A two-dimensional exciton near a dielectric interface

At the distance d = 3 begins a medium with 3 times the permittivity, so v = 1/r − 0.5/√(r² + 36). In excitonic units the relative motion in the continuum plane has H = −½∇² + V, with V = −v. Enclose E, the lowest level with angular momentum m = 3.

Bounds are rounded outwards (lower ones down, upper ones up), and coefficients so as to raise the parabola. Gaps and percentages come from the printed numbers.

On radial functions, with measure r dr, H = −½(d²/dr² + (1/r)d/dr) + 4.5/r² + V. Near 0, v ≈ 1/r − 1/12, and far out v ≈ 0.5/r + 9/r³. Since V ≥ −1/r, the Coulomb level with no nodes, n = 7/2, gives E ≥ −1²/(2·3.5²) = −2/49. V is concave in r², so it lies below the parabola −0.02579 + 0.000009789r² that touches at r = 30. Its frequency is ω = √0.000019578, so E ≤ −0.02579 + 4ω ≤ −0.00809.

The positive function ψ = r³ (r + 1.4)^(−0.546) exp(−0.14r) has
  Hψ/ψ = V − 0.0098 + 1.855/r − 1.44144/(r + 1.4) − 0.422058/(r + 1.4)².
Interval arithmetic shows that this exceeds −0.0115 everywhere, so by Barta's theorem E does too.
Some values, each from the unrounded v:
r | r·v | V | parabola | Hψ/ψ
0.7 | 0.942 | −1.35 | −0.0258 | 0.512
2 | 0.842 | −0.421 | −0.0258 | 0.0363
6 | 0.646 | −0.108 | −0.0254 | −0.0109
10 | 0.571 | −0.0571 | −0.0248 | −0.0111
20 | 0.521 | −0.0261 | −0.0219 | −0.0114
40 | 0.506 | −0.0126 | −0.0101 | −0.0111
60 | 0.502 | −0.00837 | 0.00945 | −0.0108
100 | 0.501 | −0.00501 | 0.0721 | −0.0105

Temple's E ≥ ⟨H⟩ − variance/(ρ − ⟨H⟩) needs a floor ρ under all but one level of m = 3. Counting nodes in a staircase below V gives ρ = −0.00685. The trial φ = r³ (1 − (51/350)r)exp(−0.14r) has Hφ = r³ (193/4375 + 0.001428r)exp(−0.14r) + (V + 1/r)φ, so ⟨H⟩ ≈ 0.00537 − 0.01488 = −0.00951, the first term being kinetic, with variance 6.76e-6. Subtracting 6.76e-6/0.00266 gives E ≥ −0.0121.

Lehmann's and Ritz's bounds from r³ (1 + (α − 2/7)r)exp(−αr), with a geometric sequence of α chosen afresh in each row. The moments (uncertified) are Ritz's, and the variance is that of the mixture with the highest Temple bound. Gaps are relative to the binding at the best upper bound.
functions | first α | ratio | ⟨r⟩ | ⟨v⟩ | variance | lower | upper | gap/binding | seconds, given the α
1 | 0.14 | – | 37.6 | 0.0149 | 6.8e-6 | −0.0121 | −0.0095 | 0.23 | 0.006
2 | 0.2 | 1.5 | 24.5 | 0.0249 | 1.1e-6 | −0.01149 | −0.01125 | 0.021 | 0.007
3 | 0.2 | 1.3 | 24.2 | 0.0252 | 5.7e-8 | −0.011292 | −0.011278 | 0.0012 | 0.009
5 | 0.2 | 1.2 | 24.6 | 0.0249 | 5.5e-8 | −0.0112890 | −0.0112852 | 3.4e-4 | 0.01
8 | 0.1 | 1.2 | 24.7 | 0.0249 | 8.8e-11 | −0.011287671 | −0.011287650 | 1.9e-6 | 0.02
12 | 0.1 | 1.2 | 24.7 | 0.0249 | 4.8e-14 | −0.011287650718 | −0.011287650706 | 1.1e-9 | 0.02

So −0.011287650718 ≤ E ≤ −0.011287650706. Half of the variance comes from r < 14 with one function, and from r < 3.3 with 12. Relative to the binding energy, the earlier lower bounds fall short of the best upper one by 262% (Coulomb) and 1.9% (Barta).

Some low levels:
m, level | parabola | lower | upper
0, 1 | −0.417 | −1.917091 | −1.917090
1, 1 | −0.0567 | −0.148554 | −0.148553
0, 2 | −0.01571 | −0.150906 | −0.150905
2, 1 | −0.01571 | −0.029624 | −0.029623
1, 2 | −0.00809 | −0.034430 | −0.034429
0, 3 | −0.00506 | −0.035850 | −0.035849
So 2p lies at least 0.00235 above 2s, with which 1/r makes it degenerate. The first two s levels' upper bounds give binding energies in the ratio 13, against 9 for 1/r.